Choosing moments to bound the energy of a seven-site cluster with 11 bonds in the Hubbard model

The seven sites have one orbital each, and the 11 bonds are 1–2–3–4–5, 6–7, 1–3, 1–5, 1–6, 1–7, 4–6 and 4–7. The Hamiltonian is H = −t Σ hᵢⱼ + U Σ nᵢ↑nᵢ↓, where hᵢⱼ = Σσ (c†ᵢσ cⱼσ + h.c.) hops along a bond. Here t = 1 and U = 6, so energies are in units of t.

E₀ is the lowest energy of this finite lattice model with four electrons. Which of 10 families of constraints raise a lower bound on it most?

Bounds are rounded outwards (lower ones down, upper ones up), and in the table of candidates, shares between 1.5% and 2% are rounded down. Unless stated otherwise, gaps and percentages come from the printed numbers.

The one-electron levels are −3.344, −1.159, −0.327, 0, 1, 1.197 and 2.634, so four free electrons close a shell below a gap of 0.832, at a total of −9.01. With the interaction, the best determinant found, with Sᶻ = 1, gives E₀ ≤ −6.042, and a Lanczos vector of spin 0 over 441 determinants gives E₀ ≤ −6.923. Their difference, 0.881, serves as the correlation energy.

A ground state makes the matrix ⟨A†B⟩ positive semidefinite for A, B in any list of operators, and has ⟨A†(Σnᵢ − 4)⟩ = 0, so the least ⟨H⟩ under these conditions is a lower bound. The first list has 1, cᵢσ, nᵢ, nᵢ↑nᵢ↓, cᵢ↑cᵢ↓, the spins Sᵢ and their adjoints. Averaging over spin rotations and the symmetry (6↔7) leaves 123 unknown moments, and the bound is −9.006, which up to rounding is no better than dropping the interaction. No state has the optimal moments found. They make site 2 empty, single and double with probabilities p₀ = 0.148, p₁ = 0.852 and p₂ = 0.000, for which Cauchy–Schwarz limits √(⟨h₁₂⟩² + ⟨h₂₃⟩²) to √(8p₁)(√p₀ + √p₂) = 1.00, yet they have √(1.059² + 1.480²) = 1.82.

At site 3 the equations of motion are
  [c₃↑, H] = −c₁↑ − c₂↑ − c₄↑ + 6n₃↓c₃↑,
  [n₃↓c₃↑, H] = 6n₃↓c₃↑ − (n₃↓c₁↑ − S⁻₃c₁↓ + c†₁↓c₃↑c₃↓) − (n₃↓c₂↑ − S⁻₃c₂↓ + c†₂↓c₃↑c₃↓) − (n₃↓c₄↑ − S⁻₃c₄↓ + c†₄↓c₃↑c₃↓).
They suggest some of these 10 candidates, each taken together with adjoints, spin-rotated images and i ↔ j:
- Hubbard operators: nᵢ↓cᵢ↑ on the 7 sites
- bond hops: c†ᵢσ cⱼσ′ on the 11 bonds
- spin-dressed electrons: Sᶻᵢcⱼ↑ + S⁻ᵢcⱼ↓ on the 11 bonds
- pair-dressed holes: c†ⱼ↓cᵢ↑cᵢ↓ on the 11 bonds
- electron triples: cᵢ↑cᵢ↓cⱼ↑ on the 11 bonds
- spin twists: Sᵢ×Sⱼ on the 11 bonds
- distant charge dressings: nᵢcₖ↑ on the 10 pairs i, k two bonds apart
- distant pairs: cᵢσ cₖσ′ on the 10 pairs i, k two bonds apart
- two-site density matrices: ρ ⪰ 0 on the 11 bonds
- three-site density matrices: ρ ⪰ 0 on the 21 connected triples

Each round tries every candidate left. The table gives the share of the remaining gap that it closes, and the best is kept. A row ends when its family is kept. We stop after six rounds. Figures for sets whose bounds aren't printed use unrounded values.

candidate | round 1 | round 2 | round 3 | round 4 | round 5 | round 6
Hubbard operators | 60% | 56%
bond hops | 50% | 14% | 21% | 7% | 9% | 14%
spin-dressed electrons | 0% | 32% | 61%
pair-dressed holes | 51% | 40% | 20% | 28%
electron triples | 0% | 0.1% | 0.1% | 1% | 2% | 1.9%
spin twists | 0% | 0.4% | 3% | 0.2% | 1% | 0.1%
distant charge dressings | 0% | 1% | 10% | 9% | 10%
distant pairs | <0.1% | 0.1% | 2% | 0% | 0.1% | 0.1%
two-site density matrices | 38% | 0% | 0% | 0% | 0% | 0%
three-site density matrices | 62%

round | added | moments | largest block | seconds for the kept set | E₀ ≥ | gap/correlation energy
1 | three-site density matrices | 1138 | 12 | 1.1 | −7.707 | 89%
2 | Hubbard operators | 1138 | 12 | 1.0 | −7.267 | 39%
3 | spin-dressed electrons | 1232 | 29 | 1.3 | −7.058 | 15%
4 | pair-dressed holes | 1447 | 46 | 2.1 | −7.020 | 11%
5 | distant charge dressings | 1853 | 60 | 3.3 | −7.010 | 9.9%
6 | bond hops | 1922 | 60 | 3.6 | −6.998 | 8.5%

The spin-dressed electrons work together with the three-site density matrices: they raise the bound by under 0.001 in round 1, but by 0.249 in round 2. Once the three-site density matrices are in, the gain from bond hops falls from 1.035 to 0.108. Leaving one family out of the final set multiplies its gap by 1.92 (three-site density matrices), 2.3 (Hubbard operators), 2.8 (spin-dressed electrons), 1.48 (pair-dressed holes), 1.18 (distant charge dressings) and 1.16 (bond hops).

Here are some uncertified moments of the optima found, beside the symmetry-averaged trial state's.

moment | round 1 | round 2 | round 6 | trial state
⟨n₁⟩ | 0.648 | 0.610 | 0.604 | 0.598
⟨n₂⟩ | 0.615 | 0.676 | 0.698 | 0.734
⟨n₃⟩ | 0.605 | 0.634 | 0.665 | 0.711
⟨n₄⟩ | 0.635 | 0.588 | 0.574 | 0.556
⟨n₅⟩ | 0.396 | 0.334 | 0.339 | 0.247
⟨n₁↑n₁↓⟩ | 0.015 | 0.028 | 0.030 | 0.034
⟨n₂↑n₂↓⟩ | 0.012 | 0.017 | 0.027 | 0.034
⟨n₃↑n₃↓⟩ | 0.011 | 0.022 | 0.024 | 0.030
⟨n₄↑n₄↓⟩ | 0.008 | 0.019 | 0.021 | 0.024
⟨n₅↑n₅↓⟩ | 0.001 | 0.004 | 0.004 | 0.004
⟨h₁₂⟩ | 0.789 | 0.865 | 0.877 | 0.930
⟨h₁₃⟩ | 0.761 | 0.862 | 0.927 | 1.003
⟨h₁₅⟩ | 0.656 | 0.626 | 0.581 | 0.614
⟨h₁₆⟩ | 0.600 | 0.464 | 0.409 | 0.329
⟨h₂₃⟩ | 0.938 | 1.006 | 1.031 | 1.087
⟨S₁·S₂⟩ | −0.132 | −0.126 | −0.118 | −0.122
⟨S₁·S₃⟩ | −0.178 | −0.172 | −0.163 | −0.176
⟨S₁·S₅⟩ | −0.050 | −0.060 | −0.039 | −0.042
⟨S₁·S₆⟩ | −0.072 | −0.009 | −0.025 | −0.007

The mean occupations per one-electron orbital, each rounded on its own, are:

level | round 1 | round 2 | round 6 | trial state
−3.344 | 1.989 | 1.890 | 1.854 | 1.860
−1.159 | 1.253 | 1.515 | 1.566 | 1.735
−0.327 | 0.408 | 0.326 | 0.289 | 0.101
0.000 | 0.244 | 0.146 | 0.118 | 0.078
1.000 | 0.059 | 0.043 | 0.051 | 0.064
1.197 | 0.045 | 0.076 | 0.101 | 0.126
2.634 | 0.001 | 0.004 | 0.021 | 0.036

With the multipliers checked in interval arithmetic, the families kept give −6.998 ≤ E₀ ≤ −6.923. For other values of U, here is the bracket with the first list and Hubbard operators, and the share of it that one more family closes.

U | −8 | −2 | 1 | 2 | 4 | 8 | 16
E₀ ≤ | −18.912 | −10.597 | −8.436 | −7.985 | −7.343 | −6.634 | −6.118
E₀ ≥ | −19.507 | −10.813 | −8.508 | −8.232 | −7.939 | −7.625 | −7.341
bond hops | 0% | 4% | 19% | 23% | 22% | 22% | 26%
spin-dressed electrons | 9% | 42% | 72% | 74% | 70% | 62% | 59%
pair-dressed holes | 15% | 29% | 39% | 31% | 22% | 16% | 13%
electron triples | 0% | 0% | 0% | 0% | 0% | 0% | 0%
spin twists | 0% | 0% | 0% | 0% | 0% | 0% | 0%
distant charge dressings | 20% | 42% | 48% | 41% | 29% | 18% | 11%
distant pairs | 0% | 0% | 0% | 0% | 1% | 2% | 1%
two-site density matrices | 3% | 7% | 16% | 16% | 17% | 18% | 21%
three-site density matrices | 48% | 49% | 58% | 59% | 60% | 58% | 60%